Ground-state bootstrap of a double well coupled to three harmonic modes

On the whole of ℝ⁴, with ħ = 1, H = ½(p_x² + p_y² + p_z² + p_w²) + V and
  V = 0.5(x² − 1)² + 3(y − x²)² + 0.5(z − x²)² + (w − x²)².
Bound the ground energy E₀ on both sides.

Bounds, including derived ones, are rounded outwards (lower ones down, upper ones up). Widths, growth factors and percentages come from the printed numbers, and keep two significant digits.

Expanded, V = 5x⁴ − 6x²y − x²z − 2x²w − x² + 3y² + 0.5z² + w² + 0.5. The ground state is invariant under x → −x. The partial derivatives of V are
  V_x = 20x³ − 12xy − 2xz − 4xw − 2x
  V_y = −6x² + 6y
  V_z = −x² + z
  V_w = −2x² + 2w
Stationarity, ⟨[H, O]⟩ = 0, gives
  O = xp_x: ⟨p_x²⟩ = 20⟨x⁴⟩ − 12⟨x²y⟩ − 2⟨x²z⟩ − 4⟨x²w⟩ − 2⟨x²⟩
  O = yp_y: ⟨p_y²⟩ = −6⟨x²y⟩ + 6⟨y²⟩
  O = zp_z: ⟨p_z²⟩ = −⟨x²z⟩ + ⟨z²⟩
  O = wp_w: ⟨p_w²⟩ = −2⟨x²w⟩ + 2⟨w²⟩
  O = p_y: −6⟨x²⟩ + 6⟨y⟩ = 0
  O = p_z: −⟨x²⟩ + ⟨z⟩ = 0
So E₀ = ⟨ε⟩, with ε = 15x⁴ − 15x²y − 2.5x²z − 5x²w − 2x² + 6y² + z² + 2w² + 0.5.

Every state has ⟨O†O⟩ ≥ 0, and the ground state also has ⟨O†[H, O]⟩ ≥ 0, as O cannot lower its energy. For O = ∂_x + W, with a polynomial W, these are ⟨P⟩ ≥ 0 and ⟨N⟩ ≥ 0, where
  P = xV_x + W² − W_x, N = ½V_xx − 2WV_x + 0.5|∇W|², and likewise in the other variables.

From below:
  O = ∂_x + 0.5x: P₁ = 20x⁴ − 12x²y − 2x²z − 4x²w − 1.75x² − 0.5
  O = ∂_y + 2.4y − 2.5x²: P₂ = 6.25x⁴ − 18x²y + 11.76y² − 2.4
  O = ∂_z + z − x²: P₃ = x⁴ − 3x²z + 2z² − 1
  O = ∂_w + 1.4w − 1.4x²: P₄ = 1.96x⁴ − 5.92x²w + 3.96w² − 1.4
  ε − 0.5P₁ − 0.5P₂ − 0.5P₃ − 0.5P₄ = 0.395x⁴ − 0.04x²w − 1.125x² + 0.12y² + 0.02w² + 3.15
This equals 2.27 + 0.12y² + vᵀGv, where the positive pivots of G's Gaussian elimination show that it is a sum of squares:
  v = (w, x², 1), G = [0.02, −0.02, 0; −0.02, 0.395, −0.5625; 0, −0.5625, 0.88], pivots ≈ 0.020, 0.38, 0.036
Hence E₀ ≥ 2.27.

From above:
  O = ∂_x + 9.7x: N₅ = −388x⁴ + 232.8x²y + 38.8x²z + 77.6x²w + 68.8x² − 6y − z − 2w + 46.045
  O = ∂_y + 2.4y + 0.1x²: N₆ = 1.2x⁴ + 27.6x²y + 0.02x² − 28.8y² + 5.88
  O = ∂_z + z: N₇ = 2x²z − 2z² + 1
  O = ∂_w + 1.4w: N₈ = 5.6x²w − 5.6w² + 1.98
  −ε − 0.0412N₅ − 0.215N₆ − 0.523N₇ − 0.374N₈ + 0.014V_y + 0.086V_z + 0.081V_w = 0.7276x⁴ − 0.52536x²y − 0.14456x²z − 0.29152x²w − 1.17086x² + 0.192y² + 0.046z² + 0.0944w² + 0.3312y + 0.1272z + 0.2444w − 4.924774
This equals −5.54 + vᵀGv:
  v = (w, z, y, x², 1), G = [0.0944, 0, 0, −0.14576, 0.1222; 0, 0.046, 0, −0.07228, 0.0636; 0, 0, 0.192, −0.26268, 0.1656; −0.14576, −0.07228, −0.26268, 0.7276, −0.58543; 0.1222, 0.0636, 0.1656, −0.58543, 0.615226], pivots ≈ 0.094, 0.046, 0.19, 0.030, 0.059
Hence E₀ ≤ 5.54.

Give weight 1 to x and weight 2 to y, z, w and each momentum. Both conditions, for all O up to a total weight, and stationarity, for products of two such O, form a semidefinite program in the moments. Its least and greatest ⟨H⟩ bound E₀, and its duals are checked exactly. The width between the bounds is relative to the zero-point energy, E₀ − min V ≈ 3.59.

constraints | free moments | lower | upper | width | seconds
⟨V⟩ with position moments only | 14 | 0 | none | — | 0.02
weight 2, without ⟨O†[H, O]⟩ ≥ 0 | 8 | 2.55 | none | — | 0.03
weight 2 (10 operators) | 8 | 2.55 | 5.37 | 0.79 | 0.06
weight 3 (18 operators) | 24 | 3.581 | 3.776 | 0.054 | 0.1
weight 4 (54 operators) | 62 | 3.59471 | 3.59531 | 1.7×10⁻⁴ | 2
weight 5 (90 operators) | 172 | 3.5949687 | 3.59497560 | 1.9×10⁻⁶ | 19

Trial states give E₀ ≤ 3.72 (Hartree product) and E₀ ≤ 3.5949783 (20 oscillator states a variable). The bootstrap's upper bound passes the first at weight 4.

With constraints left out at weight 4, each bound's distance from the opposite end of the best interval, [3.5949687, 3.59497560], grows by the factor in brackets:

restriction | lower | upper
no product of two momenta | 3.5925 (×9.3) | 3.5996 (×14)
⟨O†O⟩ only without momenta | 3.32 (×1000) | 3.6034 (×25)
no O of weight 4 acts on x | 3.5853 (×36) | 3.74 (×420)
no O of weight 4 acts on y | 3.59412 (×3.2) | 3.610 (×44)
no O of weight 4 acts on z | 3.59455 (×1.6) | 3.5992 (×12)

The same constraints bound other means. The further columns are uncertified.

mean of | certified at weight 4 | a loose optimum at weight 2, without ⟨O†[H, O]⟩ ≥ 0 | Hartree product state
y | [0.27440, 0.27473] | 1.10 | 0.23
z | [0.27440, 0.27473] | 1.10 | 0.23
w | [0.27440, 0.27473] | 1.10 | 0.23
x² | [0.27440, 0.27473] | 1.10 | 0.23
y² | [0.31077, 0.31097] | 1.42 | 0.26
z² | [0.59072, 0.59094] | 1.72 | 0.55
w² | [0.44947, 0.44968] | 1.57 | 0.41
x²y² | [0.12302, 0.12332] | not fixed | 0.058
zw | [0.09292, 0.09314] | 1.22 | 0.052

O = x + 0.75xy + 0.36xz + 0.49xw − 0.28x³ has zero mean, ⟨O[H, O]⟩ ≤ 1.0138 and ⟨O²⟩ ≥ 0.6682, so E₁ − E₀ ≤ 1.518 (diagonalization gives 0.956). A Gaussian with variances 0.2, 0.2, 0.5 and 0.35, centred at (0, 0.2, 0.2, 0.2), gives E₀ ≤ 3.778, above the best upper bound by 5.1% of the zero-point energy. The harmonic approximation min V + ½Σω, with min V ≈ 0 and ω ≈ 0.51, 1.13, 1.79, 6.65, gives 5.04, which is provably too high.